Which operators carry a lower bound: 4 electrons in 4 orbitals of the nitrite ion

The nitrite ion (NO₂⁻, SMILES O=N[O-], with its heavy atoms numbered from the left). Bond lengths in Å: O1–N, N–O3 1.27. We keep 4 electrons in 4 localized RHF/cc-pVDZ orbitals, and freeze the other 20. Filled in the mean field: 1 = σ(N–O3), 2 = π(N–O3). Empty: 3 = π*(O1–N–O3), 4 = σ*(N–O3).

Let a_p and b_p remove an up and a down electron from orbital p, and E_pq = a_p†a_q + b_p†b_q. Then H = Σ h_pq E_pq + ½ Σ (pq|rs) (E_pq E_rs − δ_qr E_ps) is defined by these rounded integrals, with h_pq = h_qp and (pq|rs) = (qp|rs) = (rs|pq). Any others are set to zero. That can drop small repulsion integrals, apart from their mean field, which we add to h. With that and the rounding, this H is only a model of the active space. Energies are in millihartree.
h11 = −2941, h22 = −2061, h33 = −1432, h44 = −1571, h14 = 196, h23 = −165
(11|11) = 888, (11|22) = 624, (11|33) = 548, (11|44) = 779, (22|22) = 624, (22|33) = 464, (22|44) = 591, (33|33) = 566, (33|44) = 555, (44|44) = 748
(12|12) = 60, (13|13) = 22, (14|14) = 202, (23|23) = 120, (24|24) = 30, (34|34) = 33
(11|14) = −25, (11|23) = 26, (22|14) = −94, (22|23) = 106, (33|14) = 66, (33|23) = −57, (44|14) = −13, (44|23) = 22
(12|13) = −6, (12|24) = −17, (12|34) = −36, (13|24) = −21, (13|34) = 14, (14|23) = −119

E₀ is the lowest energy of this finite-basis H for 4 electrons with total spin 0. ⟨H⟩ is linear in the moments γ_pq = ⟨E_pq⟩ and Γ(pq|rs) = ⟨E_pq E_rs⟩ − δ_qr γ_ps, the spin-free one- and two-electron reduced density matrices (RDMs). As H is real, we can take the state to be real, with γ_pq = γ_qp and Γ(pq|rs) = Γ(rs|pq) = Γ(qp|sr). Minimizing ⟨H⟩ over all values of the moments that meet a chosen set of necessary conditions is a semidefinite program, and gives a lower bound (the variational 2-RDM method, or bootstrap).

Our operators are the excitations E_pq, the triplet excitations M_pq = √6 b_p†a_q, the singlet pairs S_pq = b_q a_p + b_p a_q, the triplet pairs T_pq = √6 a_q a_p, the hole pairs S† and T†, and c_p = √2 a_p and c†. The square roots only clear fractions. Averaging a state over all directions of its spin leaves γ and Γ unchanged, so we always do so, for trial states too. Then γ and Γ determine the averages of our operators' products, through ⟨a_p†a_q⟩ = γ_pq/2, ⟨a_p†b_r†b_s a_q⟩ = [2Γ(pq|rs) + Γ(ps|rq)]/6 and ⟨a_p†a_r†a_s a_q⟩ = [Γ(pq|rs) − Γ(ps|rq)]/6, and the same with a and b exchanged.

The N-representability conditions that we impose are:
- Sum rules, two for the number of electrons and one for the total spin: Σ γ_pp = 4, Σ_r Γ(pq|rr) = 3γ_pq and Σ_r Γ(pr|rq) = 0.
- The square O†O has ⟨O†O⟩ ≥ 0 for every real combination O of the operators in a chosen basis, so that their moment matrix ⟨A†B⟩ is positive semidefinite. It has a block for each type of operator, and the constant 1 counts as type E. Complete blocks give the P (S, T), Q (S†, T†) and G (E, M) conditions.

For a cubic operator O, the three-body terms cancel in the anticommutator {O†, O} = O†O + OO†, which we take as its square. So ⟨{O†, O}⟩ ≥ 0 is one more condition on the same moments (Erdahl). Cubic operators in the basis get blocks of their own, with entries ⟨{A†, B}⟩. The blocks Ec and Ma hold the products E_pq c_r (spin 1/2) and M_pq a_r (spin 3/2), and if complete they give the T2 condition. Sc and Ta hold S_pq c_r (spin 1/2) and T_pq a_r (spin 3/2), and give T1. Not all are independent, as S_pq c_r + S_qr c_p + S_rp c_q = 0.

This H is small enough to diagonalize, so we do that first. To make a trial state, we take the main kets of the exact lowest state, and optimize and round their amplitudes. This trial state, which we don't normalize, gives an upper bound. In its kets, pq creates the singlet pair a_p†b_q† + a_q†b_p†, and pp creates a_p†b_p†.
ψ = 1000|11 22⟩ − 130|11 33⟩ − 71|22 44⟩ − 65|11 23⟩ + 42|14 23⟩ − 20|12 34⟩ − 19|11 44⟩ + 15|14 33⟩ + 14|33 44⟩ − 9|14 22⟩ − 9|22 33⟩
Its energy is U ≈ −6170.128, and its correlation energy, counted from its first ket, is 54. The orbitals hold 1.98, 1.95, 0.05 and 0.02 electrons. By the gap we mean U minus the lower bound, and by a gain or loss a rise or fall of the lower bound. We also use E₀ to judge our progress and decide when to stop.

With every linear and quadratic operator in the basis the gap is 1.269, and we keep those throughout. We start with all 116 cubic operators as well. The bound is then −6170.161, and the gap is 0.033. The question is which of our operators the bound needs, if we let the gap grow to a limit of about 0.73. Choices are made before rounding, and ties or very near ties are broken arbitrarily. Gains, losses and computed bounds follow from the rounded gaps, so a very small gain or loss shows as zero. Moments, matrix entries, weights and other diagnostics are each rounded from unrounded values, so they can disagree in the last digits, or show as zero when small. Numbers are computed in floating point unless they are called proved. Proved bounds are rounded outwards, and the windows between them come from the printed numbers, as do percentages. By the minimizer we mean the optimal moments, taken near their analytic centre if they aren't unique.

block | operators | gap without it | gap with no other cubic block
Ec | 64 | 0.530 | 0.038
Ma | 24 | 0.033 | 0.530
Sc | 24 | 0.033 | 0.530
Ta | 4 | 0.033 | 1.269

To make the search smaller, we first try removing each whole block, largest first, and do so unless the total loss would be too great. That removes blocks Ma, Sc and Ta, which leaves a gap of 0.038. We then try removing each operator in turn, and drop E12c4, E21c3, E31c4 and E43c2, which add little. That leaves a gap of 0.040. From here we remove one operator at a time. Removing an operator is like adding an infinite ε to its diagonal entry in the moment matrix. As ε grows, the bound falls at the rate Z, the operator's diagonal entry in the certificate's Gram matrix. But Z shrinks as other operators take over, at first over the range r = −Z/(dZ/dε). So Zr is a rough guide to the loss. It is usually too low, and far too low if the others can't take over fully. One extra solve gives Z and r for every operator, from the interior-point solver's Hessian on the central path at a barrier weight of gap/200. The first time, we try every removal by solving again. After that we try the four with the least Zr, five at random, and those that lost least when last tried. We take the one that loses least, and the tables show it with a random sample of the others that we tried.

Next we remove E43c3, which leaves a gap of 0.041.

With 59 operators left, the gap is 0.041. We try 9 removals, and show 8.
operator | Z | r | Zr | loss
E11c2 | 5.0 | 0.00072 | 0.004 | 0.006
E13c1 | 3.5 | 0.00018 | 0.001 | 0.002
E14c3 | 0.13 | 0.0070 | 0.001 | 0.002
E22c2 | 5.7 | 0.00014 | 0.001 | 0.002
E24c4 | 0.078 | 0.11 | 0.009 | 0.020
E32c3 | 4.8 | 0.00029 | 0.001 | 0.003
E41c2 | 1.2 | 0.057 | 0.068 | 0.021
E44c1 | 30 | 0.00068 | 0.020 | 0.014
We remove E13c1, which takes two electrons from σ(N–O3) and π*(O1–N–O3) and puts one into σ(N–O3).

Next we remove E22c2, which leaves a gap of 0.045.

With 57 operators left, the gap is 0.045. We try 12 removals, and show 8.
operator | Z | r | Zr | loss
E11c4 | 3.2 | 0.00052 | 0.002 | 0.004
E14c2 | 0.50 | 0.0038 | 0.002 | 0.004
E14c3 | 0.12 | 0.0066 | 0.001 | 0.002
E23c3 | 1.0 | 0.0084 | 0.008 | 0.009
E32c3 | 10 | 0.00064 | 0.006 | 0.014
E33c4 | 93 | 0.00026 | 0.024 | 0.018
E42c2 | 0.044 | 0.076 | 0.003 | 0.005
E44c1 | 31 | 0.00081 | 0.025 | 0.015
We remove E14c3, which takes two electrons from π*(O1–N–O3) and σ*(N–O3) and puts one into σ(N–O3).

With 56 operators left, the gap is 0.047. We try 14 removals, and show 7.
operator | Z | r | Zr | loss
E11c2 | 5.0 | 0.0011 | 0.006 | 0.008
E11c4 | 3.8 | 0.00047 | 0.002 | 0.006
E33c3 | 108 | 0.00036 | 0.039 | 0.064
E41c3 | 0.70 | 0.0031 | 0.002 | 0.005
E42c2 | 0.037 | 0.075 | 0.003 | 0.004
E43c1 | 7.2 | 0.00085 | 0.006 | 0.009
E44c4 | 261 | 0.00010 | 0.026 | 0.024
We remove E42c2, which takes two electrons from π(N–O3) and puts one into σ*(N–O3). That makes E11c1 matter more: its loss rises from 0.011 to 0.029.

Next we remove E41c3, which leaves a gap of 0.055.

With 54 operators left, the gap is 0.055. We try 9 removals, and show 5.
operator | Z | r | Zr | loss
E11c2 | 2.6 | 0.0012 | 0.003 | 0.006
E12c1 | 5.4 | 0.00030 | 0.002 | 0.003
E14c2 | 0.15 | 0.0048 | 0.001 | 0.003
E32c2 | 2.9 | 0.066 | 0.19 | 0.090
E33c1 | 22 | 0.0013 | 0.029 | 0.027
We remove E14c2, which takes two electrons from π(N–O3) and σ*(N–O3) and puts one into σ(N–O3).

Next we remove these, with the gap after each: E12c1 → 0.060; E43c1 → 0.066; E44c2 → 0.076; E31c2 → 0.087; E42c4 → 0.097; E12c3 → 0.108.

With 47 operators left, the gap is 0.108. We try 10 removals, and show 8.
operator | Z | r | Zr | loss
E11c3 | 8.9 | 0.0026 | 0.023 | 0.045
E11c4 | 8.0 | 0.0052 | 0.042 | 0.071
E13c2 | 4.3 | 0.0011 | 0.005 | 0.077
E13c4 | 0.0058 | 1.5 | 0.009 | 0.018
E22c1 | 4.1 | 0.0013 | 0.005 | 0.015
E22c3 | 6.4 | 0.0016 | 0.010 | 0.043
E24c4 | 0.14 | 0.36 | 0.050 | 0.055
E34c4 | 47 | 0.0031 | 0.15 | 0.076
We remove E22c1, which takes two electrons from σ(N–O3) and π(N–O3) and puts one into π(N–O3).

Next we remove these, with the gap after each: E13c4 → 0.141; E33c4 → 0.161; E11c3 → 0.186; E42c1 → 0.195.

With 42 operators left, the gap is 0.195. We try 11 removals, and show 7.
operator | Z | r | Zr | loss
E13c2 | 6.8 | 0.0010 | 0.007 | 0.071
E23c1 | 4.8 | 0.0036 | 0.017 | 0.113
E23c3 | 0.063 | 0.10 | 0.006 | 0.013
E32c3 | 0.59 | 0.011 | 0.006 | 0.011
E41c1 | 0.62 | 0.23 | 0.14 | 0.231
E41c2 | 0.083 | 0.094 | 0.008 | 0.014
E42c3 | 2.4 | 0.0039 | 0.009 | 0.023
We remove E32c3, which takes two electrons from π(N–O3) and π*(O1–N–O3) and puts one into π*(O1–N–O3).

Next we remove E41c2, which leaves a gap of 0.210.

With 40 operators left, the gap is 0.210. We try 7 removals.
operator | Z | r | Zr | loss
E21c4 | 134 | 0.0055 | 0.74 | 0.139
E23c3 | 0.017 | 0.19 | 0.003 | 0.005
E23c4 | 6.5 | 0.40 | 2.6 | 0.372
E32c2 | 0.14 | 0.29 | 0.041 | 0.062
E33c2 | 0.18 | 0.016 | 0.003 | 0.004
E42c3 | 2.2 | 0.0038 | 0.008 | 0.019
E44c3 | 0.73 | 0.017 | 0.012 | 0.023
We remove E33c2, which takes two electrons from π(N–O3) and π*(O1–N–O3) and puts one into π*(O1–N–O3).

With 39 operators left, the gap is 0.214. We try 9 removals, and show 6.
operator | Z | r | Zr | loss
E13c2 | 10 | 0.0013 | 0.013 | 0.068
E32c2 | 0.16 | 0.34 | 0.054 | 0.074
E33c1 | 17 | 0.017 | 0.29 | 0.257
E34c2 | 13 | 0.0051 | 0.066 | 0.103
E43c4 | 1.9 | 0.0070 | 0.013 | 0.021
E44c3 | 0.80 | 0.017 | 0.014 | 0.025
We remove E43c4, which takes two electrons from π*(O1–N–O3) and σ*(N–O3) and puts one into σ*(N–O3).

With 38 operators left, the gap is 0.235. We try 10 removals, and show 5.
operator | Z | r | Zr | loss
E22c4 | 19 | 0.012 | 0.23 | 0.247
E23c1 | 5.3 | 0.0026 | 0.014 | 0.097
E34c1 | 5.1 | 0.0031 | 0.016 | 0.039
E34c4 | 71 | 0.0065 | 0.46 | 0.115
E44c3 | 0.077 | 0.038 | 0.003 | 0.005
We remove E44c3, which takes two electrons from π*(O1–N–O3) and σ*(N–O3) and puts one into σ*(N–O3).

Next we remove these, with the gap after each: E42c3 → 0.263; E21c1 → 0.293.

With 35 operators left, the gap is 0.293. We try 10 removals, and show 7.
operator | Z | r | Zr | loss
E11c2 | 0.012 | 2.5 | 0.030 | 0.056
E13c2 | 15 | 0.0010 | 0.015 | 0.058
E22c3 | 1.3 | 0.053 | 0.069 | 0.077
E23c2 | 5.4 | 0.013 | 0.070 | 0.077
E24c3 | 0.53 | 0.33 | 0.17 | 0.256
E32c1 | 0.079 | 0.19 | 0.015 | 0.057
E33c3 | 2.7 | 0.0053 | 0.014 | 0.027
We remove E33c3, which takes two electrons from π*(O1–N–O3) and puts one into π*(O1–N–O3).

With 34 operators left, the gap is 0.320. We try 10 removals, and show 6.
operator | Z | r | Zr | loss
E11c2 | 0.0056 | 2.7 | 0.015 | 0.032
E11c4 | 4.0 | 0.0030 | 0.012 | 0.026
E23c3 | 0.034 | 0.55 | 0.019 | 0.037
E41c1 | 0.49 | 0.17 | 0.083 | 0.170
E41c4 | 68 | 0.0016 | 0.11 | 0.173
E44c1 | 50 | 0.0065 | 0.33 | 0.167
We remove E11c4, which takes two electrons from σ(N–O3) and σ*(N–O3) and puts one into σ(N–O3).

Next we remove these, with the gap after each: E11c2 → 0.367; E23c3 → 0.376.

With 31 operators left, the gap is 0.376. We try 9 removals, and show 6.
operator | Z | r | Zr | loss
E21c2 | 95 | 0.0028 | 0.27 | 0.199
E22c3 | 0.049 | 0.10 | 0.005 | 0.003
E23c2 | 0.20 | 0.024 | 0.005 | 0.003
E32c1 | 0.11 | 0.20 | 0.022 | 0.056
E32c2 | 0.0054 | 0.73 | 0.004 | 0.003
E33c1 | 8.7 | 0.0095 | 0.083 | 0.133
We remove E22c3, which takes two electrons from π(N–O3) and π*(O1–N–O3) and puts one into π(N–O3).

Next we remove these, with the gap after each: E23c2 → 0.379; E24c1 → 0.379; E24c4 → 0.379; E31c1 → 0.379; E21c4 → 0.379; E32c2 → 0.379; E34c1 → 0.379; E34c4 → 0.379.

With 22 operators left, the gap is 0.379. We try 6 removals.
operator | Z | r | Zr | loss
E13c2 | 16 | 0.0014 | 0.022 | 0.053
E24c3 | 0.53 | 0.30 | 0.16 | 0.195
E32c4 | 35 | 0.00079 | 0.028 | 0.075
E34c3 | 1.9 | 0.0072 | 0.014 | 0.027
E41c1 | 0.38 | 0.21 | 0.080 | 0.150
E44c4 | 9.2 | 0.0027 | 0.025 | 0.058
We remove E34c3, which takes two electrons from π*(O1–N–O3) and σ*(N–O3) and puts one into π*(O1–N–O3).

With 21 operators left, the gap is 0.406. We try 9 removals, and show 7.
operator | Z | r | Zr | loss
E11c1 | 103 | 0.0032 | 0.33 | 0.192
E13c2 | 15 | 0.0017 | 0.026 | 0.055
E13c3 | 0.25 | 0.21 | 0.053 | 0.097
E14c4 | 6.2 | 0.24 | 1.5 | 0.269
E23c1 | 31 | 0.0024 | 0.074 | 0.140
E31c3 | 102 | 0.0030 | 0.31 | 0.188
E32c4 | 40 | 0.00094 | 0.038 | 0.087
We remove E13c2, which takes two electrons from π(N–O3) and π*(O1–N–O3) and puts one into σ(N–O3).

Next we remove E32c4, which leaves a gap of 0.545.

With 19 operators left, the gap is 0.545. We try 12 removals, and show 9.
operator | Z | r | Zr | loss
E14c1 | 34 | 0.026 | 0.88 | 0.391
E23c1 | 32 | 0.015 | 0.48 | 0.221
E23c4 | 3.7 | 0.24 | 0.89 | 0.254
E24c2 | 57 | 0.012 | 0.68 | 0.351
E31c3 | 147 | 0.0056 | 0.82 | 0.199
E33c1 | 2.5 | 0.015 | 0.038 | 0.077
E34c2 | 29 | 0.0070 | 0.20 | 0.179
E41c1 | 0.44 | 0.39 | 0.17 | 0.265
E44c1 | 51 | 0.0075 | 0.38 | 0.226
We remove E33c1, which takes two electrons from σ(N–O3) and π*(O1–N–O3) and puts one into π*(O1–N–O3).

Every removal that we try now would take the gap past our limit, so we stop. A check of all the removals shows that the cheapest, of E44c4, would raise it to 0.778. We end with these 18 cubic operators, for which the bound is −6170.750 and the gap is 0.622:
Block Ec: E11c1, E12c2, E13c3, E14c1, E14c4, E21c2, E22c4, E23c1, E23c4, E24c2, E24c3, E31c3, E32c1, E34c2, E41c1, E41c4, E44c1, E44c4

Losses don't add. Two operators that can stand in for each other lose more together than the sum, and two that need each other lose less. We try a random 40 of the 153 pairs that share an orbital or a block. These are the three that lose most relative to the sum, the two that lose least, and three more at random:
A | B | without A | without B | without both
E12c2 | E44c1 | 0.193 | 0.201 | 0.206
E13c3 | E32c1 | 0.175 | 0.405 | 0.412
E14c4 | E23c4 | 0.209 | 0.215 | 0.227
E22c4 | E24c2 | 0.212 | 0.346 | 0.605
E22c4 | E41c4 | 0.212 | 0.230 | 0.357
E23c1 | E44c4 | 0.241 | 0.156 | 0.454
E24c3 | E34c2 | 0.221 | 0.240 | 0.444
E41c1 | E44c4 | 0.222 | 0.156 | 0.447

For comparison, a greedy search upwards from no cubic operators picks these, with the gap after each: M21a2, M31a2 and M32a4 → 1.071; M12a3 and M33a4 → 0.882; M23a4 → 0.777; M11a4 → 0.605; M42a3 → 0.593; M31a3 → 0.577; M21a3 → 0.567; S11c2, S11c3, S14c2, S34c1 and S44c2 → 0.547; S44c3 → 0.537. It takes two more steps, to a gap of 0.531 with 18 operators added in all, but we undo them because they gain less per operator than this search's threshold for a last step, about 1.5% of the gap. The operators left by pruning had no such threshold to meet, so the comparison isn't on equal terms.

The dual solution is a certificate: it writes ⟨H⟩ as the bound plus nonnegative terms, such as weighted squares. A term's slack is its value in ψ, so the slacks add up to the gap and show where the bound, or ψ, falls short. In a tight certificate, an operator's square can therefore have a large weight only if the operator nearly annihilates ψ. A certificate's split into squares isn't unique, so squares that we quote in different places can come from different splits.

The sum-of-squares certificate for the conditions that we chose, rounded to rational numbers and verified in exact arithmetic, proves E₀ ≥ −6170.751. These are some of its main squares:
weight | operator | slack
229 | E14 − 0.59 E23 − 0.17 E32 + 0.19 + … | 0.28
44 | S22† + 0.76 S11† + 0.26 S23† − 0.15 S14† + … | 0.01
44 | S33 + 0.33 S44 − 0.32 S23 + 0.12 S22 + … | 0.01
157 | E31c3 + 0.94 E11c1 + 0.9 E21c2 + 0.88 E41c4 + … | 0.05
55 | E24c2 + 0.68 E44c1 − 0.58 E34c2 − 0.45 E23c1 + … | 0.07
27 | E14c1 + 0.87 E44c1 − 0.76 E41c4 − 0.75 E12c2 + … | 0.06
To see why S33 and S22 go together, note that S33|11 33⟩ = S22|11 22⟩. These kets have amplitudes −130 and 1000 in ψ, so they cancel in S33 + 0.13 S22. Its square averages to 0.0019 in ψ, against 0.068 for S33 alone.
Note that E11c1|11 22⟩ = −E21c2|11 22⟩. So this ket of ψ is annihilated by E11c1 + E21c2. Its square averages to 0.083 in ψ, against 2.0 for E11c1 alone.
Since E34c2 takes an electron from the nearly empty σ*(N–O3), and its adjoint takes an electron from the nearly empty π*(O1–N–O3), both nearly annihilate ψ, and its square averages to only 0.12 there.

With the trial state, we have proved −6170.751 ≤ E₀ ≤ −6170.128, a window of 0.623, or 1.2% of ψ's correlation energy. Our earlier diagonalization gave E₀ ≈ −6170.132, so the lower bound is off by 0.619 and the upper by 0.004.